²⁰F in the d5/2–s1/2–d3/2 shell model with a contact force, spin 2

²⁰F is modelled as one proton and three neutrons outside an inert ¹⁶O core, in the finite basis of the orbits 0d5/2, 1s1/2 and 0d3/2 at ε = 0, 0.9 and 5.1 MeV. They interact only through the contact force −C b³ δ(r₁ − r₂), for oscillator orbitals of length b, with C = 60 MeV for pairs of isospin 0 and 80 MeV for isospin 1. Bound E, the lowest of the 87 levels with spin I = 2.

Bounds are rounded outwards (lower ones down, upper ones up). Gaps come from the printed numbers.

Diagonal elements of the interaction V, in MeV:
d5/2–d5/2, J = 0…5: −4.00, −1.63, −0.91, −0.91, −0.38, −1.43
d5/2–s1/2, J = 2, 3: −0.48, −1.19 (T = 0) and −0.95, 0 (T = 1)
d5/2–d3/2, J = 1…4: −3.60, −1.43, −0.74, −1.43 (T = 0) and 0, −0.46, 0, −1.52 (T = 1)
s1/2–s1/2, J = 0, 1: −3.25, −2.44
s1/2–d3/2, J = 1, 2: −1.19, −0.71 (T = 0) and 0, −0.63 (T = 1)
d3/2–d3/2, J = 0…3: −2.67, −1.20, −0.53, −1.20
Between J = 0 pairs in d5/2, s1/2, d3/2, V ≈ [−4.00, −1.37, −3.27; −1.37, −3.25, −1.12; −3.27, −1.12, −2.67].

Average over all determinants of protons (d5/2)¹, neutrons (d5/2)³. Pair counts times means of the unrounded V, isospin 0 then 1, are 1.75·(−1.286) + 4.25·(−0.800) for d5/2–d5/2. With Σε = 0, this centroid, taken without regard to spin, is −5.65.

H is the sum over 6 pairs of V + (ε₁ + ε₂)/3, whose lowest eigenvalues, with their (J, T), are at least −6.461 (0, 1), −4.479 (1, 0), −2.140 (2, 1) and −1.891 (0, 1). So E ≥ 6·(−6.461) ≥ −38.77. By Yang's bound one pair state holds at most 4·22/(2·24) = 11/6 pairs, so filling the multiplets gives E ≥ (11/2)·(−6.461) + (1/2)·(−4.479) ≥ −37.78.

Minimizing ⟨H⟩ over two-body density matrices that obey necessary conditions gives a lower bound. Coupled to good angular momentum, the matrix has 63 entries, with ⟨I²⟩ = 6 (which fixes the spin only on average) and ⟨T²⟩ ≥ 2. D, Q and G require ⟨O†O⟩ ≥ 0 for O = aa, a†a† and a†a, and T1 and T2 require ⟨O†O + OO†⟩ ≥ 0 for a†a†a† and a†a†a, in blocks labelled by the rank and isospin of O. Where a row's optimum clearly violates a block not yet imposed, one is named. The last row gives up isospin averaging, to fix exactly Z = 1 valence proton.
conditions | blocks, largest size | E ≥ | gap | violated eigenvalue | time
D | 10, 5 | −28.61 | 356% | G(1, 0): −0.46 | 30 ms
DQ | 20, 5 | −28.61 | 356% | G(1, 0): −0.46 | 50 ms
DG | 22, 8 | −17.13 | 128% | T2(5/2, 1/2): −0.059 | 90 ms
DQG | 32, 8 | −17.13 | 128% | T2(5/2, 1/2): −0.059 | 90 ms
+T1 | 45, 22 | −17.13 | 128% | T2(5/2, 1/2): −0.059 | 0.2 s
+T2 | 60, 66 | −16.14 | 109% | – | 1 s
+sharp Z | 64, 130 | −13.91 | 64% | – | 27 s
From above, diagonalization (303 states, 30 ms) gives −10.68. So −13.91 ≤ E ≤ −10.68 MeV, with the lower bound from the +sharp Z row, whose own certificate isn't printed. Gaps to that upper bound are shares of 5.03 MeV, the trial state's gain below the centroid.

In the trial state, the DQG certificate's squares make up its gap of 6.45 MeV (G 70%, D 30%). Of its 12 G blocks, these matter most. Listed, from unrounded values, are the lowest eigenvalue at the DQ optimum, the MeV lost if the block is dropped, its squares' value in the trial state, and the main transitions in its leading square.
block | eigenvalue | loss | value | transitions
(1, 0) | −0.46 | 3.2 | 0.76 | 52% d3/2→d5/2, 19% d3/2→d3/2, 15% s1/2→s1/2
(3, 0) | −0.25 | 1.7 | 2.53 | 59% d3/2→d3/2, 25% d3/2→d5/2, 12% d5/2→d5/2
(2, 0) | −0.25 | 1.4 | 0.77 | 42% d3/2→s1/2, 28% s1/2→d5/2, 18% d5/2→s1/2
(5, 0) | −0.11 | 0.18 | 0.48 | 100% d5/2→d5/2

The orbits' occupations (uncertified), and the number of pairs in the fullest J = 0 isotriplet:
optimum | d5/2 | s1/2 | d3/2 | pairs
DQ | 2.56 | 0.91 | 0.52 | 4.13
DQG | 2.98 | 0.67 | 0.35 | 1.82
+T1 | 2.98 | 0.67 | 0.35 | 1.82
+T2 | 2.88 | 0.74 | 0.38 | 1.56
diagonalization | 3.49 | 0.32 | 0.19 | 0.85

The lowest level of each of these spins, with the same H, has these two lower bounds and upper bound:
I | DQG | +T2, proton number fixed exactly | E ≤
0 | −17.72 | −13.59 | −10.80
1 | −17.55 | −13.99 | −9.99
2 | −17.13 | −13.91 | −10.68
3 | −16.46 | −13.33 | −10.16
4 | −15.46 | −12.25 | −10.59
5 | −14.03 | −10.71 | −8.88
6 | −12.07 | −8.60 | −5.63
These figures can't order I = 1, 2, 3 or 4 against I = 0. Above the I = 0 level, I = 5 lies at 0.09 to 4.71 and I = 6 lies at 2.20 to 7.96 MeV.